Density-matrix bounds for trans-diphosphene (HPPH) as it twists about P1–P2, (8e, 8o)

The model geometry is planar C2h, with these bond lengths in Å: P1–P2 2.03; P1–H1, P2–H2 1.44. Angle: H1–P1–P2 94°. Dihedral: H1–P1–P2–H2 180°. From there the two halves turn rigidly about P1–P2, until the dihedral H1–P1–P2–H2 is θ = 0°, 30°, 60°, 90°, 120°, 150° and 180°. At each point H is the Coulomb Hamiltonian of 8 electrons in the 8 natural orbitals of a ¹A CASSCF/def2-SVP solution, with 12 inner orbitals (6 a, 6 b) kept full. This finite model is defined by its integrals in double precision, and its lower bounds say nothing about the continuum.

Orbitals at 180° (C2 labels; main atomic weights):
1 (b): mixed; P 3p 52%, H 1s 42%
2 (a): σ(P1–P2); P 3p 76%, H 1s 19%
3 (a): σ(P–H, P–P); P 3p 61%, H 1s 36%
4 (a): π(P1–P2); P 3p 99%
5 (b): π*(P1–P2); P 3p 100%
6 (b): σ*(P–H, P–P); P 3p 51%, H 1s 46%
7 (b): σ*(P1–P2); P 3p 63%, P 3s 24%
8 (a): mixed; P 3p 49%, H 1s 41%

E(θ) is H's lowest singlet eigenvalue, in millihartree (mEh) from −682.392 hartree. The correlation energy will mean its depth below the restricted Hartree–Fock solution of H that is reached from Φ, the closed-shell determinant of these orbitals with most weight in that state. How do the lower bounds hold up along this path, and do MP2 or coupled cluster fall below them?

Energy bounds are rounded outwards (lower ones down, upper ones up), and MP2, CCSD and CCSD(T) energies towards E. The bounds' gaps, and the percentages that follow, come from the printed numbers.

⟨H⟩ is linear in the one- and two-electron density matrices (the moments), so its minimum under conditions that every state obeys is a lower bound, here certified in interval arithmetic. The minimizing moments are called the optimum. With annihilators a, occupations n = a†a and their total N, ⟨B†B⟩ ≥ 0 for any linear combination B of monomials aa (D), a†a† (Q) or a†a (G). For aaa (T1) or a†aa (T2), the three-electron terms cancel in ⟨B†B + BB†⟩ ≥ 0. The moments are spin-invariant, and obey the sum rules ⟨X(N − 8)⟩ = ⟨XS_z⟩ = 0 for X = 1 or a†a.

Full CI gives the trial state Ψ (¹A), which is numerically exact, so the gaps below are the lower bounds' own slack.
θ | natural occupations | weight of Φ | correlation energy | E ≤
0° | 1.98 1.97 1.97 1.89 0.11 0.03 0.03 0.02 | 0.91 | 82.0 | −73.447
30° | 1.98 1.97 1.97 1.87 0.13 0.03 0.03 0.02 | 0.90 | 83.9 | −65.145
60° | 1.98 1.97 1.97 1.79 0.21 0.03 0.03 0.02 | 0.86 | 90.7 | −39.928
90° | 1.98 1.97 1.97 1.02 0.98 0.03 0.03 0.02 | 0.49 | 129 | −13.631
120° | 1.98 1.97 1.97 1.78 0.22 0.03 0.03 0.03 | 0.86 | 91.4 | −39.934
150° | 1.98 1.98 1.97 1.87 0.13 0.03 0.03 0.02 | 0.90 | 83.5 | −69.970
180° | 1.98 1.98 1.97 1.89 0.11 0.03 0.03 0.02 | 0.91 | 81.5 | −81.132

Lower bounds, with each gap as a share of the correlation energy:
θ | DQ | DQG | DQG+T1 | DQG+T1+T2
0° | −676 (735%) | −80.57 (8.7%) | −75.285 (2.2%) | −73.652 (0.25%)
30° | −658 (707%) | −72.79 (9.1%) | −67.19 (2.4%) | −65.353 (0.25%)
60° | −638 (659%) | −48.91 (9.9%) | −42.41 (2.7%) | −40.143 (0.24%)
90° | −581 (440%) | −25.18 (9.0%) | −16.77 (2.4%) | −13.864 (0.18%)
120° | −641 (658%) | −48.97 (9.9%) | −42.49 (2.8%) | −40.149 (0.24%)
150° | −626 (666%) | −77.85 (9.4%) | −71.99 (2.4%) | −70.182 (0.25%)
180° | −618 (659%) | −88.77 (9.4%) | −82.973 (2.3%) | −81.345 (0.26%)
mean seconds | 0.2 | 0.3 | 0.8 | 5.8

Next is the DQG optimum, uncertified. An eigenvalue is the least value of a condition's mean square over B with coefficients of norm 1 (– if above −10⁻⁵).
θ | DQG gap | largest difference from Ψ's occupations | T1 eigenvalue | T2 eigenvalue | gap closed by T1
0° | 7.123 | 0.013 | −0.0064 | −0.0082 | 74%
30° | 7.645 | 0.015 | −0.0061 | −0.0098 | 73%
60° | 8.982 | 0.023 | −0.0071 | −0.012 | 72%
90° | 11.549 | 0.0076 | −0.0089 | −0.014 | 73%
120° | 9.036 | 0.025 | −0.0069 | −0.011 | 72%
150° | 7.88 | 0.015 | −0.0062 | −0.0099 | 74%
180° | 7.638 | 0.013 | −0.0066 | −0.010 | 76%

At 90°, where the DQG gap is largest in mEh, Ψ has the leading weights |22220000⟩ 0.487, |22202000⟩ 0.467, |21120110⟩ 0.0044 (digits are occupations of that point's natural orbitals, in order). The DQG optimum violates T1, for example on orbitals 2, 3 [σ(P–H)], 4, 5 [nonbonding] and 7 [σ*(P–H)]. Take B₁ = a₇↑a₅↑a₄↑ and B₂ = a₇↑a₃↑a₂↑ (braces are anticommutators).
rounded mean of | Ψ | DQG
{B₁†, B₁} = n₄↑n₅↑n₇↑ + (1−n₄↑)(1−n₅↑)(1−n₇↑) = 1 − n₄↑ − n₅↑ − n₇↑ + n₄↑n₅↑ + n₄↑n₇↑ + n₅↑n₇↑ | 0.0036 | 0.0024
{B₂†, B₂} = n₂↑n₃↑n₇↑ + (1−n₂↑)(1−n₃↑)(1−n₇↑) | 0.0028 | 0.0016
{B₁†, B₂} = [n₇↑ + (1−n₇↑)]a†₄↑a†₅↑a₃↑a₂↑ = a†₄↑a†₅↑a₃↑a₂↑ | −0.0001 | −0.0037
In the last column the cross term's size exceeds the Cauchy–Schwarz limit √(0.0024×0.0016) = 0.0020. For B = B₁ + B₂, ⟨B†B + BB†⟩ = 0.0024 + 0.0016 − 2×0.0037 = −0.0034, against 0.0062 in Ψ. Alone, this 2×2 block gives E ≥ −25.16, closing 0.2% of the gap.

That optimum also violates T2, for example on orbitals 2, 3 [σ(P–H)] and 4, 5 [nonbonding]. Take B₁ = a†₂↓a₅↑a₄↑ and B₂ = a†₂↓a₃↑a₂↑.
rounded mean of | Ψ | DQG
{B₁†, B₁} = (1−n₂↓)n₄↑n₅↑ + n₂↓(1−n₄↑)(1−n₅↑) = n₂↓ − n₂↓n₄↑ − n₂↓n₅↑ + n₄↑n₅↑ | 0.0040 | 0.0031
{B₂†, B₂} = n₂↑(1−n₂↓)n₃↑ + (1−n₂↑)n₂↓(1−n₃↑) | 0.0038 | 0.0019
{B₁†, B₂} = [(1−n₂↓) + n₂↓]a†₄↑a†₅↑a₃↑a₂↑ = a†₄↑a†₅↑a₃↑a₂↑ | −0.0001 | −0.0037
In the last column the cross term's size exceeds the Cauchy–Schwarz limit √(0.0031×0.0019) = 0.0024. For B = B₁ + B₂, ⟨B†B + BB†⟩ = 0.0031 + 0.0019 − 2×0.0037 = −0.0024, against 0.0076 in Ψ. Alone, this 2×2 block gains next to nothing.

At 180°, Ψ has the leading weights |22220000⟩ 0.909, |22202000⟩ 0.045, |12120101⟩ 0.0063. The DQG optimum violates T2, for example on orbitals 1 [mixed], 3 [σ(P–H, P–P)], 4 [π(P1–P2)], 6 [σ*(P–H, P–P)] and 8 [mixed]. Take B₁ = a†₄↓a₈↑a₃↑ and B₂ = a†₄↓a₆↑a₁↑.
rounded mean of | Ψ | DQG
{B₁†, B₁} = n₃↑(1−n₄↓)n₈↑ + (1−n₃↑)n₄↓(1−n₈↑) = n₄↓ − n₃↑n₄↓ + n₃↑n₈↑ − n₄↓n₈↑ | 0.0092 | 0.0114
{B₂†, B₂} = n₁↑(1−n₄↓)n₆↑ + (1−n₁↑)n₄↓(1−n₆↑) | 0.0071 | 0.0018
{B₁†, B₂} = [(1−n₄↓) + n₄↓]a†₃↑a†₈↑a₆↑a₁↑ = a†₃↑a†₈↑a₆↑a₁↑ | 0.0058 | 0.0065
In the last column the cross term's size exceeds the Cauchy–Schwarz limit √(0.0114×0.0018) = 0.0045. For B = B₁ − 2B₂, ⟨B†B + BB†⟩ = 0.0114 + 4×0.0018 − 4×0.0065 = −0.0074, against 0.0144 in Ψ. Alone, this 2×2 block gives E ≥ −88.75, closing 0.3% of the gap.

That optimum also violates T1, for example on orbitals 4 [π(P1–P2)], 5 [π*(P1–P2)] and 7 [σ*(P1–P2)]. Take B₁ = a₇↓a₇↑a₄↑ and B₂ = a₅↓a₅↑a₄↑.
rounded mean of | Ψ | DQG
{B₁†, B₁} = n₄↑n₇↑n₇↓ + (1−n₄↑)(1−n₇↑)(1−n₇↓) = 1 − n₄↑ − n₇↑ − n₇↓ + n₄↑n₇↑ + n₄↑n₇↓ + n₇↑n₇↓ | 0.0526 | 0.0577
{B₂†, B₂} = n₄↑n₅↑n₅↓ + (1−n₄↑)(1−n₅↑)(1−n₅↓) | 0.0005 | −0.0003
{B₁†, B₂} = [n₄↑ + (1−n₄↑)]a†₇↑a†₇↓a₅↓a₅↑ = a†₇↑a†₇↓a₅↓a₅↑ | 0.0044 | 0.0075
The last column's −0.0003 for B₂ is already impossible, and the cross term makes it worse. For B = B₁ − 5B₂, ⟨B†B + BB†⟩ = 0.0577 − 25×0.0003 − 10×0.0075 = −0.0248, against 0.0211 in Ψ. Alone, this 2×2 block gains next to nothing.

MP2, CCSD (iterated from the CISD amplitudes) and CCSD(T) are floating-point values for the same H, on the restricted Hartree–Fock solution that Φ relaxes to. A value below a lower bound is marked with the first rung that shows it. Unmarked values lie above E.
θ | HOMO–LUMO gap (hartree) | MP2 | CCSD | CCSD(T)
0° | 0.41 | −49.3 | −73.06 | −73.14
30° | 0.39 | −40.0 | −64.68 | −64.80
60° | 0.34 | −9.6 | −39.22 | −39.50
90° | 0.23 | 54.0 | −11.6 | −14.81 < DQG+T1+T2
120° | 0.33 | −9.1 | −39.28 | −39.51
150° | 0.39 | −45.2 | −69.51 | −69.61
180° | 0.41 | −57.8 | −80.71 | −80.80
CCSD(T) is below this H's exact energy at 90°, by at least −13.864 − (−14.81) = 0.946 mEh (0.73% of the correlation energy).

One point's lower bound and another's upper bound enclose E(90°) − E(180°), which the trial energies put at 67.501.
conditions | at least | at most | width over that
DQG | −25.18 − (−81.132) = 55.952 | −13.631 − (−88.77) = 75.139 | 28%
DQG+T1 | −16.77 − (−81.132) = 64.362 | −13.631 − (−82.973) = 69.342 | 7.4%
DQG+T1+T2 | −13.864 − (−81.132) = 67.268 | −13.631 − (−81.345) = 67.714 | 0.66%
DQG proves that 180° is the lowest of these points in this orbital space, whereas DQ cannot rule out 0°, 30°, 60°, 90°, 120° or 150°.